Relaxation rate of a facilitated spin chain with a softened constraint

In equilibrium the sites of an infinite chain independently hold 0 or 1, with probabilities 1/4 and 3/4. Site i is redrawn at rate 1 if at least one of the sets {i − 1, i + 2}, {i − 1, i + 3} and {i + 1, i + 3} holds only 1's, and at rate 1/10 otherwise. Bound the generator's gap Δ.

All bounds are rounded outwards (lower ones down, upper ones up). The percentage width comes from the printed bounds, as does the percentage after “at least”, which is rounded down.

Minus the generator is H = Σhᵢ, where hᵢ = g(1 − average over site i), and the rate g depends on the context, which is written with a dot for that site. Comparison with independent sites gives Δ ≥ 1/10.

On 2 free sites (in parentheses) between fixed ones, the slowest blocks of H are
0(00,01,10,11)000 (and 2 more with this spectrum): [[6,−3,−3,0], [−1,4,0,−3], [−1,0,4,−3], [0,−1,−1,2]]/40, eigenvalues 0, 1/10 (×2), 1/5
0(00,01,10,11)001 (and 1 more with this spectrum): [[6,−3,−3,0], [−1,4,0,−3], [−1,0,31,−30], [0,−1,−10,11]]/40, characteristic polynomial x(10x − 1)(400x² − 480x + 71), eigenvalues 0, 1/10, (12 − √73)/20, (12 + √73)/20
0(00,01,10,11)010 (and 2 more with this spectrum): [[6,−3,−3,0], [−1,31,0,−30], [−1,0,31,−30], [0,−10,−10,20]]/40, characteristic polynomial x(40x − 31)(40x² − 57x + 8), eigenvalues 0, (57 − √1969)/80, 31/40, (57 + √1969)/80
0(00,01,10,11)101 (and 1 more with this spectrum): [[33,−30,−3,0], [−10,13,0,−3], [−1,0,31,−30], [0,−1,−10,11]]/40, eigenvalues 0, 1/10, 1, 11/10

On 3 free sites, the slowest blocks of H are
0(000,001,010,011,100,101,110,111)000: [[9,−3,−3,0,−3,0,0,0], [−1,7,0,−3,0,−3,0,0], [−1,0,7,−3,0,0,−3,0], [0,−1,−1,5,0,0,0,−3], [−1,0,0,0,7,−3,−3,0], [0,−1,0,0,−1,5,0,−3], [0,0,−1,0,−1,0,5,−3], [0,0,0,−1,0,−1,−1,3]]/40, eigenvalues 0, 1/10 (×3), 1/5 (×3), 3/10
0(000,001,010,011,100,101,110,111)001 (and 1 more with this spectrum): [[9,−3,−3,0,−3,0,0,0], [−1,7,0,−3,0,−3,0,0], [−1,0,34,−30,0,0,−3,0], [0,−1,−10,14,0,0,0,−3], [−1,0,0,0,7,−3,−3,0], [0,−1,0,0,−1,5,0,−3], [0,0,−1,0,−1,0,32,−30], [0,0,0,−1,0,−1,−10,12]]/40, characteristic polynomial x(10x − 1)²(5x − 1)(400x² − 480x + 71)(400x² − 560x + 123), eigenvalues 0, 1/10 (×2), (12 − √73)/20, 1/5, (14 − √73)/20, …

Upper bounds. A test function Σₓe^(ikx)uₓ gives Δ ≤ f/S, its Dirichlet form over its variance, per site. Below, [w] is 1 where the string w occurs and 0 elsewhere. For u = [0000] at k = 0, f sums probability × rate × |change|² over one direction of each move that contributes: 000(1→0)000 3/16384 × 1/40 × 16; 000(1→0)001 9/16384 × 1/40 × 9; 000(1→0)01 9/4096 × 1/40 × 4; 000(1→0)100 9/16384 × 1/40 × 1; 000(1→0)101 27/16384 × 1/4 × 1; 000(1→0)110 27/16384 × 1/40 × 1; 000(1→0)111 81/16384 × 1/4 × 1; 100(1→0)000 9/16384 × 1/40 × 9; 100(1→0)001 27/16384 × 1/40 × 4; 100(1→0)01 27/4096 × 1/40 × 1; 10(1→0)000 9/4096 × 1/40 × 4; 10(1→0)001 27/4096 × 1/40 × 1; 1(1→0)000 9/1024 × 1/40 × 1. S is the Fourier sum of the covariances at all distances, and both come from unrounded values. The best few distinct bounds from each length of string, with k the best multiple of π/2 or π/3 for each u:
u | mean | covariance at distance 0, 1, … | k | S | f | Δ ≤
[0] | 1/4 | 3/16 | 0 | 3/16 | 165/1024 | 55/64
[00] | 1/16 | 15/256, 3/256 | 0 | 21/256 | 2667/40960 | 127/160
[01] | 3/16 | 39/256, −9/256 | π | 57/256 | 0.2097 | 0.942
[000] | 1/64 | 63/4096, 15/4096, 3/4096 | 0 | 99/4096 | 171/10240 | 38/55
[101] | 9/64 | 495/4096, −81/4096, 27/4096 | π | 711/4096 | 153/1024 | 68/79
[0000] | 1/256 | 255/65536, 63/65536, 15/65536, 3/65536 | 0 | 417/65536 | 1041/327680 | 347/695
[00000] | 1/1024 | 0.000976, 0.000243, 0.0000601, 0.0000143, … | 0 | 0.001616 | 0.0009161 | 0.567
[000000] | 1/4096 | 0.000244, 0.0000610, 0.0000152, 3.76×10⁻⁶, … | 0 | 0.0004061 | 0.0002595 | 0.640
Optimizing u on 2, 3, 7, 9 sites (2, 4, 64, 256 parameters, 0.5 s) gives Δ ≤ 0.755, 0.606, 0.403, 0.400 at k = 0.

Lower bounds. Let εₘ be the least nonzero level of m consecutive terms with the worst fixed boundary. Terms more than 3 apart commute, so their products are ≥ 0, and ‖h‖ ≤ 1. Squaring the block and adding its translates, as Knabe did, then gives Δ ≥ (mεₘ − 3²)/(m − 3), which no length below makes positive. More flexibly, a semidefinite program makes Σᵢⱼhᵢhⱼ/(m − |i − j|) − γΣhᵢ/m + Y⊗1 − 1⊗Y ≥ 0 on the block, where Y acts on the excited states of m − 1 terms, within each class of strings that they connect. Over all translates Y cancels and only distant products are missing, so H² ≥ γH and Δ ≥ γ.
m | largest matrix | εₘ ≥ | that boundary | unknowns in Y | γ | seconds
4 | 16 | 1/10 | 0…000 | 448 | 0.278 | 0.2
5 | 32 | 1/10 | 0…000 | 1920 | 0.323 | 3
6 | 64 | 1/10 | 0…000 | 7936 | 0.374 | 97
7 | 128 | 0.099999 | 0…000 | – | not run | 0.2
8 | 256 | 0.099999 | 0…000 | – | not run | 0.6

What mattered at m = 5. Each version of that inequality is limited by a worst block state (uncertified), whose products at distance 0, 1, … add up to about the best γ, in units of its energy. With Y = 0 it has 62, 16, 1, 19, 2% of its energy on successive terms, whereas Y forces equal shares.
version | % of its energy in the leading contexts | products by distance | γ
Y = 0 | 0·111: 48, 1·111: 13, 0·101: 9, 0·011: 8, the rest: 22 | 0.7688, −0.2221, 0.0411, −0.5784, 0.0194 | 0.0287
no products beyond distance 3 | 0·000: 19, 0·001: 18, 1·000: 14, 0·011: 11, the rest: 38 | 0.194, 0.018, 0.054, 0.019 | 0.284
full | 0·000: 19, 0·001: 18, 1·000: 14, 0·011: 11, the rest: 38 | 0.214, 0.008, 0.058, 0.010, 0.033 | 0.323

So 0.374 ≤ Δ ≤ 0.400, a width of 6.5% of the upper bound. The level ε₈ ≤ 0.100001, with ≈0, ≈0, ≈0, ≈0, ≈0, ≈0, 50, 50% of its energy on successive terms (averaged over its degenerate states), lies at least 73% below Δ: the ends put it inside the bulk gap.